²²Ne in Elliott's model with spin–orbit coupling and pairing: Casimir bounds

²²Ne is modelled as two protons and four neutrons in the sd shell, a finite basis of six oscillator orbitals, outside ¹⁶O. In MeV,
H = −0.05 Q·Q − 0.5 Σl·s − 0.2 P,
where Q = Σ √(16π/5) r²Y₂ is Elliott's quadrupole operator within the shell (oscillator length 1), Σl·s is the spin–orbit coupling, and P is isovector pairing, which has the eigenvalue 6 on one fully coherent L = S = 0 pair. Bound the ground-state energy E.

Bounds are rounded outwards (lower ones down, upper ones up). Gaps come from the printed numbers.

E is at least the sum of the terms' separate minima, which group theory bounds. Q·Q = 4C − 3L(L + 1) ≤ 4C, with the SU(3) Casimir C = λ² + μ² + λμ + 3λ + 3μ. The orbital symmetry is a Young diagram of 6 boxes, with at most four columns (for the four spin–isospin states), the first two holding at least 4. Its greatest C comes from giving its rows to orbitals (n_z, n_x, n_y) in an extreme order, with λ = Σ(n_z − n_x) and μ = Σ(n_x − n_y). For [4 2],
4·(2,0,0) + 2·(1,1,0) = (10, 2, 0), so (λ, μ) = (8, 2) and C = 114.
The best eight of the nine diagrams are:
diagram | quanta | (λ, μ) | C | −0.2 C
[4 2] | (10, 2, 0) | (8, 2) | 114 | −22.8
[4 1 1] | 4·(2,0,0) + (1,1,0) + (1,0,1) = (10, 1, 1) | (9, 0) | 108 | −21.6
[3 3] | 3·(2,0,0) + 3·(1,1,0) = (9, 3, 0) | (6, 3) | 90 | −18
[3 2 1] | 3·(2,0,0) + 2·(1,1,0) + (1,0,1) = (9, 2, 1) | (7, 1) | 81 | −16.2
[3 1 1 1] | 3·(2,0,0) + (1,1,0) + (1,0,1) + (0,2,0) = (8, 3, 1) | (5, 2) | 60 | −12
[2 2 2] | 2·(2,0,0) + 2·(1,1,0) + 2·(1,0,1) = (8, 2, 2) | (6, 0) | 54 | −10.8
[2 2 1 1] | 2·(2,0,0) + 2·(1,1,0) + (1,0,1) + (0,2,0) = (7, 4, 1) | (3, 3) | 45 | −9
[2 1 1 1 1] | 2·(2,0,0) + (1,1,0) + (1,0,1) + (0,2,0) + (0,1,1) = (6, 4, 2) | (2, 2) | 24 | −4.8

Next, l·s is 1 in d5/2, 0 in s1/2 and −3/2 in d3/2. Filling in that order with protons and with neutrons, Σl·s ≤ [2·1] + [4·1] = 6. The SO(5) quasi-spin Casimir gives P = (6 − v)(24 − v)/8 + [t(t + 1) − T(T + 1)]/2, when v nucleons of isospin t are unpaired. For T ≥ 1, its greatest values are 17 at (v, t, T) = (0, 0, 1), 12 at (0, 0, 3), 11 at (2, 1, 1), 9 at (2, 1, 2) and 8 at (2, 0, 2). Together, E ≥ −22.8 − 0.5·6 − 0.2·17 = −29.2 MeV.

The density-matrix conditions DQG (⟨O†O⟩ ≥ 0 for O quadratic in the nucleon operators) and T1, T2 (⟨O†O + OO†⟩ ≥ 0 for cubic O), averaged over isospin with ⟨T²⟩ ≥ 2, treat the terms together. The caps Q·Q ≤ 456, Σl·s ≤ 6 and P ≤ 17 can be added to them. Gaps to the best upper bound are shares of the quadrupole energy's cap, 22.8 MeV, and the relaxations' means are uncertified.
method | bound | gap | ⟨Q·Q⟩ | ⟨Σl·s⟩ | ⟨P⟩ | time
separate minima | ≥ −29.20 | 19% | – | – | – | –
DQG | ≥ −28.80 | 18% | 502.13 | 1.37 | 15.03 | 80 ms
DQG, caps | ≥ −27.47 | 12% | 456.00 | 3.18 | 15.38 | 50 ms
DQG, T1, T2 | ≥ −26.41 | 7.2% | 475.71 | 0.88 | 10.88 | 0.6 s
DQG, T1, T2, caps | ≥ −26.11 | 5.9% | 456.00 | 1.95 | 11.65 | 0.6 s
Hartree–Fock | ≤ −21.13 | – | 388.37 | 1.83 | 4.00 | 0.1 s
diagonalization | ≤ −24.77 | – | 446.76 | 1.38 | 8.75 | 0.2 s

The DQG optimum exceeds Q·Q's cap by 46.13. Adding one cap alone raises its bound to −27.47 for Q·Q, and the others change nothing to these digits. With T1 and T2, the optimum exceeds Q·Q's cap by 19.71. In the best trial state, the terms fall short of their caps by 0.05·(456 − 446.76) ≈ 0.46 MeV (Q·Q), 0.5·(6 − 1.38) ≈ 2.31 MeV (Σl·s) and 0.2·(17 − 8.75) ≈ 1.65 MeV (P). In all, −26.11 ≤ E ≤ −24.77 MeV, with the lower bound from the row for DQG, T1, T2 and caps, whose own certificate isn't printed. Since no other term can pass its cap, the ground state has ⟨Q·Q⟩ ≥ (24.77 − 0.5·6 − 0.2·17)/0.05 ≥ 367.